Four particles with gravity: the lowest level of each permutation symmetry

Four particles of equal mass move in the three-dimensional continuum at zero total momentum, with H = Σpᵢ²/2m + Σv(rᵢⱼ) over 6 pairs and v(r) = −1/r. Units are ħ = m = 1. Functions of their positions are sorted by Young diagrams, from the symmetric [4] to the antisymmetric [1,1,1,1]. Bound the bottom E of the spectrum for each diagram. Which orderings follow?

Bounds and ranges are rounded outwards (lower ends down, upper ends up); error margins can move even an exact value by one in its last digit. Gaps come from the printed numbers.

Pairs. At zero total momentum H is the sum over pairs of ap² + v with a = 2/4 (Hall–Post), so an even pair is above that operator's lowest even level, and an odd pair above its lowest odd one (0 if there is none). These are at least −1/2 and −1/8. On average, even pairs outnumber odd ones by the diagram's content, Σ(column − row).
Stars. H is also half the sum, over each choice of a central particle, of the others moving independently around it in ap² + v with a = 1/3 (Lévy-Leblond). They must fill its levels as if each column of the diagram were one kind of fermion. Let Fₙ be the sum of the lowest n states; labels such as 1p count the levels within a partial wave. A column of length n then contributes [(4 − n)Fₙ + nFₙ₋₁]/2. The lowest states are at or above −3/4 (1s) and −3/16 (2s, 1p ×3).
diagram | content | even, odd pairs | pairs: E ≥
[4] | 6 | 6, 0 | −3.000
[3,1] | 2 | 4, 2 | −2.250
[2,2] | 0 | 3, 3 | −1.875
[2,1,1] | −2 | 2, 4 | −1.500
[1,1,1,1] | −6 | 0, 6 | −0.750
Stars beat pairs for none of these; for [1,1,1,1] they give 2 F₃ ≥ −2.250.

Upper bounds come from one determinant for each column, a product that has exactly that symmetry because the columns fill nested sets of oscillator orbitals, the lowest being exp(−r²/2s), filled in the order x, y, z, xx, xy, xz, yy, …. With Q quanta, their internal kinetic energy is (Q + 4.5)/2s, and their potential energy is a sum of Talmi integrals Iₖ, the means of v in the densities r²ᵏ exp(−r²/2s). As v is concave in r², any tangent α + λr² lies above it, and that solvable problem bounds E from the same side (envelope theory). The gap to the best lower bound is relative to the size of the lower bound.
diagram | Q | ⟨V⟩ | s | E ≤ | envelope: E ≤ | gap
[4] | 0 | 6I₀ | 0.884 | −2.546 | −1.333 | 15%
[3,1] | 1 | 4I₀ + 2I₁ | 1.67 | −1.646 | −0.892 | 27%
[2,2] | 2 | (11/4)I₀ + (5/2)I₁ + (3/4)I₂ | 2.86 | −1.136 | −0.639 | 39%
[2,1,1] | 2 | 2I₀ + 4I₁ | 3.05 | −1.066 | −0.639 | 29%
[1,1,1,1] | 3 | 6I₁ | 5.52 | −0.679 | −0.479 | 9.5%

What follows. The bounds order 8 of the 10 pairs of diagrams, through chains of these steps: [4] is below [3,1] and [2,2]; [3,1] is below [2,1,1]; [2,2] and [2,1,1] are below [1,1,1,1]. The step from [4] to [3,1] costs between 0.29 and 1.4.